Classical spins with compass and single-ion terms on the square bilayer, with J₁, J₁′, K₁′ and A

The infinite square bilayer consists of the integer points (x, y, z) with z = 0 or 1, with metric R² = x² + y² + z². Each site has a classical unit vector S in three dimensions, and each pair of class 1 has the energy J₁ S·S′ and each pair of class 1′ has the energy J₁′ S·S′ + K₁′(n·S)(n·S′). For the separation (x, y, z) from S to S′, n is the shortest integer vector along it. Each site adds A S_z².

class | R² | example | pairs per site
1 | 1 | (0,0,0) to (1,0,0), Δz = 0 | 2
1′ | 1 | (0,0,0) to (0,0,1), Δz = ±1 | 1/2

Bound the ground-state energy per site, E₀, for (J₁, J₁′, K₁′, A) = (−6, 1, −2, −2), (1, 2, −3, −3), (1, 3, −3, 1) and (−2, 3, 3, −1).

Lower bounds given as decimals are rounded down. Gaps come from the printed bounds.

The Luttinger–Tisza method relaxes |S| = 1 on every site to ⟨|S|²⟩ = 1 on average. The energy is then a quadratic form in Fourier modes, so E₀ ≥ min λ(k), where λ is the lowest eigenvalue of Λ = ½ Σ M e^(ik·r), summed over the separations r from one sublattice to another, with M the matrix of a bond S·MS′ (and twice the single-ion matrix at r = 0). Here k·r = ux + vy, and the sublattices are those of (0,0,0) and (0,0,1). The nonzero upper entries are
Λ(1x,1x) = Λ(1y,1y) = Λ(2x,2x) = Λ(2y,2y) = J₁(cos u + cos v)
Λ(1x,2x) = Λ(1y,2y) = (1/2)J₁′
Λ(1z,1z) = Λ(2z,2z) = J₁(cos u + cos v) + A
Λ(1z,2z) = (1/2)J₁′ + (1/2)K₁′

Symmetric points of the zone, with some exact eigenvalues, are:
k₁ = (0°, 0°): (4J₁ − J₁′)/2 (×2), (4J₁ − J₁′ − K₁′ + 2A)/2, (4J₁ + J₁′)/2 (×2), (4J₁ + J₁′ + K₁′ + 2A)/2
k₂ = (180°, 0°): −J₁′/2 (×2), (2A − J₁′ − K₁′)/2, J₁′/2 (×2), (J₁′ + K₁′ + 2A)/2
k₃ = (180°, 180°): (−4J₁ − J₁′)/2 (×2), (2A − 4J₁ − J₁′ − K₁′)/2, (J₁′ − 4J₁)/2 (×2), (J₁′ + K₁′ + 2A − 4J₁)/2

For (−6, 1, −2, −2), the largest singular value of M is 6 in class 1 and 1 in class 1′, and the single-ion term is at least −2, so term by term E₀ ≥ −2·6 − (1/2)·1 − 2 = −29/2.
In floating point, λ = −29/2, −5/2, 19/2 at the symmetric points. The least found is −29/2, at k₁.
Parallel spins along (0,0,−1) have energies per site, coupling by coupling, of (−12, 1/2, −1, −2) and E = −29/2. So E₀ = −29/2.

For (1, 2, −3, −3), the largest singular value of M is 1 in class 1 and 2 in class 1′, and the single-ion term is at least −3, so term by term E₀ ≥ −2·1 − (1/2)·2 − 3 = −6.
Here λ = −3/2, −7/2, −11/2 at the symmetric points. The least found is −11/2, at k₃. A grid of N steps along each reciprocal period misses at most B(2π/N)²/8, where B sums bounds on Λ's second derivatives in those phases. With B = 2, the grids N = 8, 64, 8192 (refined only where needed, in interval arithmetic) each have the least λ = −11/2, and so prove E₀ ≥ −5.66, −5.5025, −5.5001.
Collinear spins with periods (1,1,0), (1,−1,0), pointing along [0,0,1] at (0,0,0), (0,0,1); [0,0,−1] at (1,0,0), (1,0,1), have energies (−2, 1, −3/2, −3) and E = −11/2. So −5.5001 ≤ E₀ ≤ −11/2. Relative to the size of the upper bound, the gaps were 9.1% (terms) and 0.0018% (Luttinger–Tisza, all from the grid and rounding).

For (1, 3, −3, 1), the largest singular value of M is 1 in class 1 and 3 in class 1′, and the single-ion term is at least 0, so term by term E₀ ≥ −2·1 − (1/2)·3 = −7/2.
Here λ = 1/2, −3/2, −7/2 at the symmetric points. The least found is −7/2, at k₃.
Collinear spins with periods (1,1,0), (1,−1,0), pointing along [0,1,0] at (0,0,0), (1,0,1); [0,−1,0] at (1,0,0), (0,0,1), have energies (−2, −3/2, 0, 0) and E = −7/2. So E₀ = −7/2.

For (−2, 3, 3, −1), the largest singular value of M is 2 in class 1 and 6 in class 1′, and the single-ion term is at least −1, so term by term E₀ ≥ −2·2 − (1/2)·6 − 1 = −8.
Here λ = −8, −4, 0 at the symmetric points. The least found is −8, at k₁.
Collinear spins with periods (1,0,0), (0,1,0), pointing along [0,0,−1] at (0,0,0); [0,0,1] at (0,0,1), have energies (−4, −3/2, −3/2, −1) and E = −8. So E₀ = −8.